The one-dimensional soft-Coulomb model of [He–H–H]⁺

Three electrons on a continuous line repel by w(r) = 1/√(r² + 1), in atomic units. Fixed nuclei of charges 2, 1 and 1 at x = −2.25, −0.25 and 2.25 attract each with v(x) = −2/√((x + 2.25)² + 1) − 1/√((x + 0.25)² + 1) − 1/√((x − 2.25)² + 1). E is the lowest doublet, and E′ the second doublet. Nuclear repulsion is not included.

Bounds, including those on v, orbital energies and Onsager's cost, are rounded outwards (lower ones down, upper ones up). Gaps and the percentage recovered come from the printed numbers.

Cutting the line at ±13 with Neumann conditions can only lower E, and v ≥ −0.329 outside. With one, two or three electrons out there, their repulsion dropped and the rest bounded as below, the energy is at least −3.868 − 0.329 = −4.197, −2.266 − 2 × 0.329 = −2.924 or −3 × 0.329 = −0.987. So a lower bound for |x| < 13 holds on the whole line, up to −4.197.

At the nuclei, v(−2.25) = −2 − 1/√5 − 1/√21.25 = −2.664, v(−0.25) = −2/√5 − 1 − 1/√7.25 = −2.266 and v(2.25) = −2/√21.25 − 1/√7.25 − 1 = −1.805. Inside the cuts, orbitals 1 to 4 have energies of at least −2.266, −1.774, −1.413, −1.053. Dropping w gives E ≥ −2 × 2.266 − 1.774 = −6.306.

Onsager: w is positive definite, so the three electrons with countercharges 1.3, 0.8 and 0.6 at −2.25, −0.25 and 2.25 have energy ≥ 0, self-terms included. In place of their repulsion, v becomes −0.7/√((x + 2.25)² + 1) − 0.2/√((x + 0.25)² + 1) − 0.4/√((x − 2.25)² + 1), at a cost of ½(3 + 1.3² + 0.8² + 0.6²)w(0) + 1.04w(2) + 0.48w(2.5) + 0.78w(4.5) ≤ 3.658. The new levels inside the cuts give E ≥ −2 × 0.656 − 0.454 − 3.658 = −5.424, recovering 60% of w's effect (about 1.47).

A preliminary trial state gives E ≤ −4.83. Bazley's inequality w ≥ P[P(w + c)⁻¹P]⁻¹P − c holds for any projection P and shift c > 0. If P keeps the orbital products with energy under the cutoff −4.83 + 3c, all others stay at or above −4.83, and a finite matrix gives the bound. Projected singly, the pairs in the orbitals (1,1,2), even or odd under exchange, would trade means for harmonic means:
pair | number | ⟨w⟩ | 1/⟨1/(w + 0.02)⟩ − 0.02
(1,1) even | 1 | 0.717 | 0.639
(1,2) odd | 1.5 | 0.521 − 0.102 ≈ 0.419 | 0.368
(1,2) even | 0.5 | 0.521 + 0.102 ≈ 0.623 | 0.506
First order is about −6.306 + 0.717 + 1.5 × 0.419 + 0.5 × 0.623 ≈ −4.649. The cutoff −4.77 keeps 17 doublets and gives −4.862. The best trial state's main configurations in the first eight orbitals have these uncertified weights.
orbitals | energy | in that matrix's lowest state | in the best trial state
(1,1,2) | −2 × 2.266 − 1.774 = −6.306 | 0.6762 | 0.6666
(1,1,3) | −2 × 2.266 − 1.413 = −5.945 | 0.2473 | 0.2446
(1,1,4) | −2 × 2.266 − 1.053 = −5.585 | 0.0424 | 0.0428
(1,2,3) | −2.266 − 1.774 − 1.413 = −5.453 | 0.0229 | 0.0254
(1,2,4) | −2.266 − 1.774 − 1.053 = −5.093 | 0.0049 | 0.0064
(2,2,3) | −2 × 1.774 − 1.413 = −4.961 | 0.0038 | 0.0046
(1,3,4) | −2.266 − 1.413 − 1.053 = −4.732 | left out | 0.0026
all others | – | 0.0025 | 0.0070

Rayleigh–Ritz with walls at ±13 gives upper bounds, and gaps are relative to w's effect, 1.47.
c | cutoff | Neumann states | lower | upper | gap | time
0.02 | −4.77 | 17 | −4.862 | −4.825 | 2.5% | 50 ms
0.2 | −4.23 | 43 | −4.845 | −4.832 | 0.88% | 60 ms
0.5 | −3.33 | 127 | −4.8392 | −4.8353 | 0.27% | 80 ms
1 | −1.83 | 551 | −4.83716 | −4.83624 | 0.063% | 0.26 s
1.5 | −0.33 | 1426 | −4.83674 | −4.83642 | 0.022% | 1.5 s
So −4.83674 ≤ E ≤ −4.83642. The trial state has ⟨Σw⟩ ≈ 1.30 and largest natural occupations 1.975, 1.000, 0.021, 0.003, with 1.50, 0.76 and 0.74 electrons nearest to x = −2.25, −0.25 and 2.25.

The same method encloses the other state.
state | bound without w (inside the cuts) | main orbitals and weight | lower | upper | minus E
second doublet | −5.945 | (1,1,3), 32% | −4.52477 | −4.52388 | [0.31165, 0.31286]

Moving the three nuclei gives:
spacings | nuclear repulsion | that plus E | E′ − E
1, 1.5 | 2w(1) + w(1.5) + 2w(2.5) = 2.7117 | [−2.9009, −2.8993] | [0.3943, 0.3975]
1.5, 2 | 2w(1.5) + w(2) + 2w(3.5) = 2.1061 | [−3.0890, −3.0878] | [0.3574, 0.3600]
2, 2.5 | 2w(2) + w(2.5) + 2w(4.5) = 1.699679 | [−3.13707, −3.13674] | [0.31165, 0.31286]
2.5, 3 | 2w(2.5) + w(3) + 2w(5.5) = 1.4168 | [−3.1242, −3.1224] | [0.2637, 0.2673]
3.5, 4 | 2w(3.5) + w(4) + 2w(7.5) = 1.0563 | [−3.0479, −3.0460] | [0.1569, 0.1607]
So along this path the total has a local minimum between (1.5, 2) and (2.5, 3).